A spin-6 Bose gas with collision energies 1, 7, 1, 1, 0, 1, 8: bounds for all particle numbers

N bosons of spin f = 6 share one spatial mode, so each has 13 states. With n_F the number of pairs of total spin F = 0, 2, 4, 6, 8, 10, 12,
H = n₀ + 7 n₂ + n₄ + n₆ + n₁₀ + 8 n₁₂.
Bound the ground-state energy E_N for every N, and the energy per pair e = lim 2E_N/N².

Bounds are rounded outwards (lower ones down, upper ones up), and the certificate's constant and x_F terms down. Gaps and percentages come from the printed numbers.

The energy per pair is linear in the fractions x_F of pairs with each F, and any condensate bounds it from above. In one Zeeman state the x_F are squared Clebsch–Gordan coefficients, and the energies are about 8 for |6⟩, 4.652 for |5⟩, 3.531 for |4⟩, 3.337 for |3⟩, 3.186 for |2⟩, 3.987 for |1⟩ and 3.669 for |0⟩. The lowest has x = (0, 0, 490/2431, 504/3553, 36/247, 1320/7429, 2475/7429). Among all superpositions of two Zeeman states, the following have the two lowest interior minima. The state √p |4⟩ + √(1 − p) |−4⟩ has at most 3.531220 p² + 3.531220 (1 − p)² + 1.260100 p(1 − p), which is at most 2.08064 at p = 1/2. The state √p |5⟩ + √(1 − p) |−2⟩ has at most (107/23) p² + 3.186329 (1 − p)² + 1.414654 p(1 − p), which is at most 2.22967 at p = 0.386. Varying all 13 amplitudes gives e ≤ 2.04756, with x ≈ (0.077, 0, 0.136, 0.002, 0.383, 0.198, 0.204).

For k = 1, …, 12, the rank-k multipole's square, N + 2 Σ R_k(F) n_F with the 6j symbol R_k(F) = 13{6 6 F; 6 6 k}, isn't negative. So G_k = Σ R_k(F) x_F ≥ −1/(N − 1), which tends to 0. Minimizing over the x_F under such conditions bounds e from below. Start from e ≥ 0 at x₈ = 1, and each time impose the violated one that gains most. Only the closest runners-up are named, and bounds come from the unrounded minima.
1. G₂ = (770 x₀ + 609 x₂ + 280 x₄ − 105 x₆ − 370 x₈ − 275 x₁₀ + 484 x₁₂)/770 is −37/77 there. Imposing G₂ ≥ 0 gives e ≥ 0.32456, at x₀ = 37/114 and x₈ = 77/114. In its place, G₁ (which was −0.14) would give 0.31578, G₅ (which was −0.18) would give 0.28615 and G₆ (which was −0.33) would give 0.24891.
2. G₁ = (−42 x₀ − 39 x₂ − 32 x₄ − 21 x₆ − 6 x₈ + 13 x₁₀ + 36 x₁₂)/42 is −8/19 there. Imposing G₁ ≥ 0 gives e ≥ 1.16387, at x₀ = 16/65, x₁₀ = 84/115 and x₁₂ = 7/299. In its place, G₉ (which was −0.12) would give 0.87660, G₇ (which was −0.27) would give 0.58519 and G₅ (which was −0.44) would give 0.49991.
3. G₃ = (−308 x₀ − 184 x₂ + 19 x₄ + 140 x₆ + 58 x₈ − 132 x₁₀ + 121 x₁₂)/308 is −0.55 there. Imposing G₃ ≥ 0 gives e ≥ 2.04332, at x₄ ≈ 0.286, x₈ ≈ 0.226, x₁₀ ≈ 0.307 and x₁₂ ≈ 0.181. In its place, G₉ (which was −0.22) would give 1.98045.
4. G₆ = (14212 x₀ − 1938 x₂ − 3800 x₄ + 5253 x₆ − 4710 x₈ + 5797 x₁₀ + 484 x₁₂)/14212 is −0.020 there. Imposing G₆ ≥ 0 gives e ≥ 2.04658, at x₀ ≈ 0.077, x₄ ≈ 0.137, x₈ ≈ 0.385, x₁₀ ≈ 0.197 and x₁₂ ≈ 0.204. In its place, G₉ (which was −0.020) would give 2.04658.
All 12 now hold. As Σ x_F = 1,
x₀ + 7 x₂ + x₄ + x₆ + x₁₀ + 8 x₁₂ ≥ 2.046579 + 3.85791 G₂ + 3.30108 G₁ + 1.76512 G₃ + 0.161711 G₆ + 6.043992 x₂ + 0.267941 x₆,
so for every N, 2.046579 N(N − 1) − 9.085821 N ≤ 2E_N ≤ 2.04756 N(N − 1). This certificate is rounded. The unrounded one, which isn't printed, proves the stronger 2.04658.

Unrounded, the best condensate has, for k ≤ 8, G₁ ≈ 0, G₂ ≈ 0, G₃ ≈ 0, G₄ ≈ 0.20, G₅ ≈ 0, G₆ ≈ 0.0023, G₇ ≈ 0, G₈ ≈ 0.29. With its energy rounded up to 2.04756, the excess of 0.000981 over 2.046579 comes from the certificate's terms (multiplier times value in the unrounded state), led by 0.267941·0.00225 for x₆ (61%) and 0.161711·0.00225 for G₆ (37%). The other 2% is rounding.

Any q of the bosons have at least the q-particle ground energy, so that energy per pair also bounds e. It can be taken for the plain H, or after subtracting the best multiples of the G_k.
q | levels | e ≥, plain | e ≥, with G_k | gap | time
2 | 7 | 0.00000 | 2.04658 | 0.096% | 1 ms
3 | 25 | 0.41483 | 2.04658 | 0.096% | 0.2 s
4 | 86 | 0.51935 | 2.04660 | 0.094% | 0.8 s
6 | 676 | 1.00736 | 2.04704 | 0.051% | 21 s
Gaps are shares of 279/91 − 2.04756, the gain over the mean pair energy. So 2.04704 ≤ e ≤ 2.04756, with the lower bound from the row q = 6, whose own certificate isn't printed. With the energy capped at that upper bound, the linear program proves that the optimal condensate has 0.076 ≤ x₀ and a spin per boson, √(42 G₁), of at most 0.12.

At finite N, the bounds on E_N are:
N | ≥ (same certificate) | ≥ (linear program at this N) | ≤ (diagonalization) | ≤ (condensate)
4 | −5.9 | 0.5 | 3.2 | 12.3
5 | −2.3 | 2.1 | 8.5 | 20.5
6 | 3.4 | 5.7 | 15.2 | 30.8
8 | 20.9 | 21.7 | 38.2 | 57.4
9 | 32.7 | 33.6 | 51.0 | 73.8